Solvable potentials from below for a cosh-type well on the line

(a) A particle on the line has H = −d²/dx² + V with V = cosh²x − 20 sech²x (ħ²/2m = 1). E₀ < E₁ < … are its levels among even states. Bound the first levels from below, each by its own solvable potential, and enclose the spacing E₁ − E₀.
(b) As in (a), with V = 9 cosh²x − 20 sech²x.

Bounds are rounded outwards (lower ones down, upper ones up). Percentages and bounds on E₁ − E₀ come from the rounded numbers as printed.

(a) Put y = sech²x ∈ (0, 1], so that y′ = −2y tanh x, tanh²x = 1 − y and V = 1/y − 20y.

By the min–max principle, V ≥ V₀ + C everywhere puts each level at least C above the matching level of V₀. The best V₀ can differ for each n.

Level n = 0. The Pöschl–Teller potential V₀ = −8549y/400 has levels eₙ = −(83/20 − 2n)² for n < 83/40, and a continuum from 0. Since
  y(V − V₀ − 117/50) = 1 − 117y/50 + 549y²/400 = (549/400)(y − 52/61)² + 4/1525 ≥ 0
min–max gives E₀ ≥ −6889/400 + 117/50 = −5953/400.

Level n = 1. The Pöschl–Teller potential V₀ = −99y/4 has levels eₙ = −(9/2 − 2n)² for n < 9/4, and a continuum from 0. Since
  y(V − V₀ − 13/3) = 1 − 13y/3 + 19y²/4 = (19/4)(y − 26/57)² + 2/171 ≥ 0
min–max gives E₁ ≥ −25/4 + 13/3 = −23/12.

Level n = 2. The Pöschl–Teller potential V₀ = −42y has levels eₙ = −(6 − 2n)² for n < 3, and a continuum from 0. Since
  y(V − V₀ − 28/3) = 1 − 28y/3 + 22y² = 22(y − 7/33)² + 1/99 ≥ 0
min–max gives E₂ ≥ −4 + 28/3 = 16/3.

Upper bounds. The eigenvalues of H on any two-dimensional subspace, its Ritz values, lie above E₀ and E₁ in turn. Take φ = sech³x and the orthogonal χ = (y − 6/7)φ. Matrix elements are taken as (g, Hh) = ∫(g′h′ + Vgh). Averaging over the normalized φ², ⟨yⁿ⁺¹⟩/⟨yⁿ⟩ = 2(n + 3)/(2n + 7), so ⟨1/y⟩ = 5/4, ⟨y⟩ = 6/7, ⟨y²⟩ = 16/21 and ⟨y³⟩ = 160/231. Then
  (φ, Hφ) = ⟨1/y + 9 − 29y⟩ = 5/4 + 9 − 174/7 = −409/28
  (φ, Hχ) = ⟨−6/(7y) − 47/7 + 279y/7 − 35y²⟩ = −15/14 − 47/7 + 1674/49 − 80/3 = −85/294
  (χ, Hχ) = ⟨36/(49y) + 240/49 − 2255y/49 + 85y² − 45y³⟩ = 45/49 + 240/49 − 13530/343 + 1360/21 − 2400/77 = −415/11319
  ‖χ‖² = ⟨36/49 − 12y/7 + y²⟩ = 36/49 − 72/49 + 16/21 = 4/147
The Ritz values solve (E + 409/28)(E + 415/308) = 7225/2352, so E₀ ≤ −351/44 − √((1021/154)² + 7225/2352) < −14.834 and E₁ ≤ −351/44 + √((1021/154)² + 7225/2352) < −1.119.

So −14.883 ≤ E₀ ≤ −14.834 and −1.917 ≤ E₁ ≤ −1.119, which gives 12.917 ≤ E₁ − E₀ ≤ 13.764. Numerically (not certified) the levels are −14.8403, −1.2353 and 9.0761, so the lower bounds −14.883, −1.917 and 5.333 miss by 0.31%, 5.0% and 28% of the first spacing.

(b) Put y = sech²x ∈ (0, 1], so that y′ = −2y tanh x, tanh²x = 1 − y and V = 9/y − 20y.

Level n = 0. The Pöschl–Teller potential V₀ = −30y has levels eₙ = −(5 − 2n)² for n < 5/2, and a continuum from 0. Since
  y(V − V₀ − 474/25) = 9 − 474y/25 + 10y² = 10(y − 237/250)² + 81/6250 ≥ 0
min–max gives E₀ ≥ −25 + 474/25 = −151/25.

Level n = 1. The Pöschl–Teller potential V₀ = −42y has levels eₙ = −(6 − 2n)² for n < 3, and a continuum from 0. Since
  y(V − V₀ − 225/8) = 9 − 225y/8 + 22y² = 22(y − 225/352)² + 63/5632 ≥ 0
min–max gives E₁ ≥ −16 + 225/8 = 97/8.

Level n = 2. The Pöschl–Teller potential V₀ = −72y has levels eₙ = −(8 − 2n)² for n < 4, and a continuum from 0. Since
  y(V − V₀ − 216/5) = 9 − 216y/5 + 52y² = 52(y − 27/65)² + 9/325 ≥ 0
min–max gives E₂ ≥ −16 + 216/5 = 136/5.

Upper bounds. Take φ = sech⁵x and the orthogonal χ = (y − 10/11)φ. Averaging over the normalized φ², ⟨yⁿ⁺¹⟩/⟨yⁿ⟩ = 2(n + 5)/(2n + 11), so ⟨1/y⟩ = 9/8, ⟨y⟩ = 10/11, ⟨y²⟩ = 120/143 and ⟨y³⟩ = 112/143. Then
  (φ, Hφ) = ⟨9/y + 25 − 45y⟩ = 81/8 + 25 − 450/11 = −509/88
  (φ, Hχ) = ⟨−90/(11y) − 151/11 + 835y/11 − 55y²⟩ = −405/44 − 151/11 + 8350/121 − 600/13 = −487/6292
  (χ, Hχ) = ⟨900/(121y) + 520/121 − 11111y/121 + 149y² − 69y³⟩ = 2025/242 + 520/121 − 111110/1331 + 17880/143 − 7728/143 = 6219/34606
  ‖χ‖² = ⟨100/121 − 20y/11 + y²⟩ = 100/121 − 200/121 + 120/143 = 20/1573
The Ritz values solve (E + 509/88)(E − 6219/440) = 237169/503360, so E₀ ≤ 167/40 − √((2191/220)² + 237169/503360) < −5.80 and E₁ ≤ 167/40 + √((2191/220)² + 237169/503360) < 14.16.

So −6.04 ≤ E₀ ≤ −5.80 and 12.12 ≤ E₁ ≤ 14.16, which gives 17.92 ≤ E₁ − E₀ ≤ 20.20. Numerically (not certified) the levels are −5.820, 13.920 and 33.481, so the lower bounds −6.04, 12.12 and 27.20 miss by 1.1%, 9.1% and 32% of the first spacing.